A two-dimensional donor with Rashba coupling, in an in-plane Zeeman field

In effective atomic units, H = ½p² + 1.5(σ_xp_y − σ_yp_x) − ½σ_x − 1/r, with Pauli matrices σ. Enclose E, the lowest level with odd parity under x → −x combined with σ_x, in the 2D continuum.

Bounds are rounded outwards (lower ones down, upper ones up). Gaps and percentages come from the printed numbers.

Without the attraction, H₀ has the lowest band ½p² − √((1.5p_y − 0.5)² + (1.5p_x)²). At its minimum the spin lies along the field, and the energy is E₀ = −1.5²/2 − 0.5 = −1.625. Below, a label (m, spin) stands for its normalized projection on the mirror sector, so that m = 0 with ↑ has the spinor (|↑⟩ − |↓⟩)/√2.

Absorbing the coupling into a matrix gauge field costs at most (2.25 + 2.25)/2, so the diamagnetic inequality gives E ≥ −2 − 2.25 − 0.5 = −4.75. Giving 0.285p² to the attraction puts its lowest level in this sector, n = 1/2, at −2/0.57. Then the band of H₀ − 0.285p² starts at −1.5²/0.86 − 0.5 = −134/43. Together, E ≥ −6.626. From above, the trial function e^(−λr) with n, m, spin = 1/2, 0, ↑ has ⟨H⟩ = 0.5λ² − 2λ + 0.5, and λ = 2 gives E ≤ −1.5.

To prove E ≥ ε, show that H − ε has no negative eigenvalue. For a share t of the kinetic energy, write H − ε = [t(p² + λ²)/2 − 1/r] + W. The bracket is diagonal in the Sturmians, which are Coulomb functions with the common exponent λ and ⟨1/r⟩ = 1. Its entries are tλn − 1, with n = radial nodes + |m| + ½, so only the first few are negative. If W ≥ 0, then W ≥ WP(PWP)⁻¹PW for any projector P (Aronszajn), and with P on a few Sturmians that leaves a finite matrix. For one function φ, with w = ⟨s, Wφ⟩ on each Sturmian s, the determinant changes sign, so that one negative eigenvalue is lifted, if ⟨φ, Wφ⟩ + Σw²/(tλn − 1) < 0. Sturmians left out of a table have w = 0.

Take t = 0.49, λ = 2.5 and ε = −4.32. Then the band of H₀ − 0.245p² starts at −1.5²/1.02 − 0.5 = −46/17. That is at least ε + tλ²/2 = −2.78875, so W ≥ 0. For the single Sturmian φ with n, m, spin = 1/2, 0, ↑,
  Wφ = [0.6375/r + 1.195 + 1.5(σ_xp_y − σ_yp_x) − ½σ_x]φ.
The table has each operator's element between s and φ at λ = 1. By scaling, w is their sum with the weights 1.195/2.5 = 0.478, 1.5 and −0.5/2.5 = −0.2, plus 0.6375 for s = φ.
s (n, m, spin) | overlap | σ_xp_y − σ_yp_x | σ_x | w | tλn − 1 | w²/(tλn − 1)
1/2, 0, ↑ | 1/2 | 0 | −1/2 | 0.97650 | −0.3875 | −2.4608
3/2, 0, ↑ | −1/2 | 0 | 1/2 | −0.33900 | 0.8375 | 0.13722
3/2, 1, ↓ | 0 | √2/2 | 0 | 1.0607 | 0.8375 | 1.3434
The last column and ⟨φ, Wφ⟩ = 0.97650 add up to −0.0037 < 0. That lifts the bracket's only negative entry, so E ≥ −4.32.

A mixture φ = Σ c·s does better, at t = 0.38, λ = 2.5 and ε = −3.62. Then the band of H₀ − 0.19p² starts at −1.5²/1.24 − 0.5 = −287/124. That covers ε + tλ²/2 = −2.4325. With ⟨X⟩ for ⟨s, Xφ⟩ at λ = 2.5,
  w = ⟨s, Wφ⟩ = 1.55·n·c + 0.495⟨1⟩ + 1.5⟨σ_xp_y − σ_yp_x⟩ − 0.5⟨σ_x⟩.
s (n, m, spin) | c | ⟨1⟩ | ⟨σ_xp_y − σ_yp_x⟩ | ⟨σ_x⟩ | w | tλn − 1 | w²/(tλn − 1)
1/2, 0, ↑ | 20 | 3.8000 | −4.9497 | −3.8000 | 11.856 | −0.525 | −267.74
3/2, 0, ↑ | 1 | −3.0000 | 0 | 3.0000 | −0.66000 | 0.425 | 1.02
3/2, 1, ↑ | −1 | −0.60000 | 0 | −4.2000 | −0.52200 | 0.425 | 0.641
3/2, 1, ↓ | −7 | −4.20000 | 14.8492 | −0.600000 | 4.2198 | 0.425 | 41.898
5/2, 0, ↑ | −1 | −1.4000 | 4.9497 | 1.4000 | 2.1566 | 1.375 | 3.3825
5/2, 1, ↑ | 0 | 0.34641 | 0 | 2.4249 | −1.0410 | 1.375 | 0.788
5/2, 1, ↓ | 0 | 2.4249 | 1.2247 | 0.34641 | 2.8642 | 1.375 | 5.9663
5/2, 2, ↓ | 0 | 0 | −1.73205 | 0 | −2.5981 | 1.375 | 4.9092
7/2, 0, ↑ | 0 | 0.60000 | 0 | −0.60000 | 0.59700 | 2.325 | 0.153
7/2, 1, ↓ | 0 | 0 | −1.73205 | 0 | −2.5981 | 2.325 | 2.9033
Here Σ cw = 205.3 and the last column sums to −206.1. Their total is negative, so E ≥ −3.62.

Now P takes all Sturmians with n ≤ N. The upper bound is Rayleigh–Ritz's in the same shells, with its own λ, and both are checked in interval arithmetic.
N | functions | λ | t | lower | upper | gap/binding | seconds, given λ
1/2 | 1 | 2.7 | 0.46 | −4.27 | −1.5 | 1.5 | 0.009
3/2 | 4 | 2.7 | 0.37 | −3.67 | −3.37 | 0.16 | 0.009
5/2 | 9 | 2.7 | 0.35 | −3.528 | −3.487 | 0.022 | 0.009
9/2 | 25 | 2.7 | 0.35 | −3.50680 | −3.50629 | 2.7e-4 | 0.01
13/2 | 49 | 2.7 | 0.34 | −3.5065562 | −3.5065498 | 3.4e-6 | 0.01
19/2 | 100 | 2.7 | 0.34 | −3.5065530895 | −3.5065530807 | 4.7e-9 | 0.02
The binding energy obeys 1.8815530807 ≤ E₀ − E ≤ 1.8815530895, and relative gaps use its lower end. The earlier lower bounds fall short of the best upper one by 66% (diamagnetic inequality), 166% (shared kinetic energy), 43% (one-function projection) and 6.0% (mixture).

Perturbation theory from −2 adds 0.5 at first order, and −2.25 (|m| = 1) at second order. Its total, −3.750, is below the best lower bound by 13% of the binding energy.

Keeping only the lowest angular momenta, at N = 9/2 and the same λ, with t searched afresh:
max abs(m) | its weight in ψ at N = 19/2 (uncertified) | lower | upper
0 | 0.6724 | −4.20 | −1.4
1 | 0.3232 | −3.5140 | −3.494
2 | 0.0043 | −3.50683 | −3.50618
3 | 3.9e-5 | −3.50680 | −3.50629

The best Ritz function's moments (uncertified), with the first trial's in brackets, are ⟨1/r⟩ ≈ 4.23 (4.00), ⟨r⟩ ≈ 0.462 (0.500), ⟨σ_xp_y − σ_yp_x⟩ ≈ −2.23 (0) and ⟨σ_x⟩ ≈ −0.556 (−1.00).

Other levels, bounded the same way:
sector | level | lower | upper | level − E ≥ | ≤
even mirror parity | 1 | −4.2154 | −4.2151 | −0.7089 | −0.7085

Varying the Zeeman field:
Zeeman field | E₀ | binding at least | at most
0 | −1.125 | 2.7053 | 2.7056
0.25 | −1.375 | 2.2832 | 2.2833
0.5 | −1.625 | 1.8815 | 1.8816
1 | −2.125 | 1.1785 | 1.1786
2 | −3.125 | 0.4946 | 0.4947